Two strictly correlated electrons in a harmonic wire

On a continuous line, ρ is the density of oscillator levels of unit length, occupied by 1 in n = 0 and 1 in n = 1. Pairs at distance d repel with w = 1/(d + 1). V is the least mean repulsion of any plan, a joint distribution of the two positions with density ρ.

Bounds on the repulsion are rounded outwards (lower ones down, upper ones up). Gaps come from the printed numbers.

Let N(x) be the mean number to the left of x. For falling, convex w, Seidl's plan is optimal (Colombo, De Pascale and Di Marino): draw t uniformly from (0, 1), and put the electrons where N(x) = t and t + 1. It keeps the count in every interval as steady as whole numbers allow. Here the electrons' territories meet at x = 0.00.

To bound its energy, cut t into K equal slices. Since w is convex, a pair's mean repulsion in a slice is at least w at its mean distance (Jensen), and at most the chord of w there, drawn across all distances that the positions' ranges allow (w at the least, if they are unbounded). For K = 5, with the chords from unrounded positions:
t | ranges of the positions | mean positions | repulsion ≥ | ≤
0 to 0.2 | −∞ to −1.30, 0.00 to 0.34 | −1.652, 0.174 | 0.353 | 0.435
0.2 to 0.4 | −1.30 to −0.94, 0.34 to 0.65 | −1.11, 0.50 | 0.383 | 0.390
0.4 to 0.6 | −0.94 to −0.65, 0.65 to 0.94 | −0.795, 0.795 | 0.386 | 0.392
0.6 to 0.8 | −0.65 to −0.34, 0.94 to 1.30 | −0.50, 1.11 | 0.383 | 0.390
0.8 to 1 | −0.34 to 0.00, 1.30 to ∞ | −0.174, 1.652 | 0.353 | 0.435

Averaging over the slices, with the last upper bound standing for V in gap/V:
K | V ≥ | V ≤ | gap/V | time
1 | 0.371 | 1.000 | 169% | <0.01 s
2 | 0.371 | 0.558 | 50% | <0.01 s
5 | 0.3716 | 0.4084 | 9.9% | 0.01 s
20 | 0.3725 | 0.3766 | 1.1% | 0.04 s
100 | 0.37264 | 0.37309 | 0.12% | 0.2 s
500 | 0.372663 | 0.372722 | 0.016% | 0.9 s

The dual certificate is the Kantorovich potential u, whose slope at x is the leftward force from the other electron when one is at x. With u(−∞) = 0, uncertified and from unrounded positions:
x | ρ | N(x) | the other | u′ | u
−2 | 0.093 | 0.025 | 0.0 | 0.108 | 0.333
−1.75 | 0.19 | 0.060 | 0.1 | 0.123 | 0.362
−1.5 | 0.33 | 0.123 | 0.2 | 0.136 | 0.394
−1.25 | 0.49 | 0.225 | 0.4 | 0.144 | 0.429
−1 | 0.62 | 0.365 | 0.6 | 0.148 | 0.466
−0.75 | 0.68 | 0.530 | 0.8 | 0.149 | 0.503
−0.5 | 0.66 | 0.699 | 1.1 | 0.147 | 0.540
−0.25 | 0.60 | 0.856 | 1.4 | 0.138 | 0.576
0.25 | 0.60 | 1.144 | −1.4 | −0.138 | 0.576
0.5 | 0.66 | 1.301 | −1.1 | −0.147 | 0.540
0.75 | 0.68 | 1.470 | −0.8 | −0.149 | 0.503
1 | 0.62 | 1.635 | −0.6 | −0.148 | 0.466
1.25 | 0.49 | 1.775 | −0.4 | −0.144 | 0.429
1.5 | 0.33 | 1.877 | −0.2 | −0.136 | 0.394
1.75 | 0.19 | 1.940 | −0.1 | −0.123 | 0.362
2 | 0.093 | 1.975 | 0.0 | −0.108 | 0.333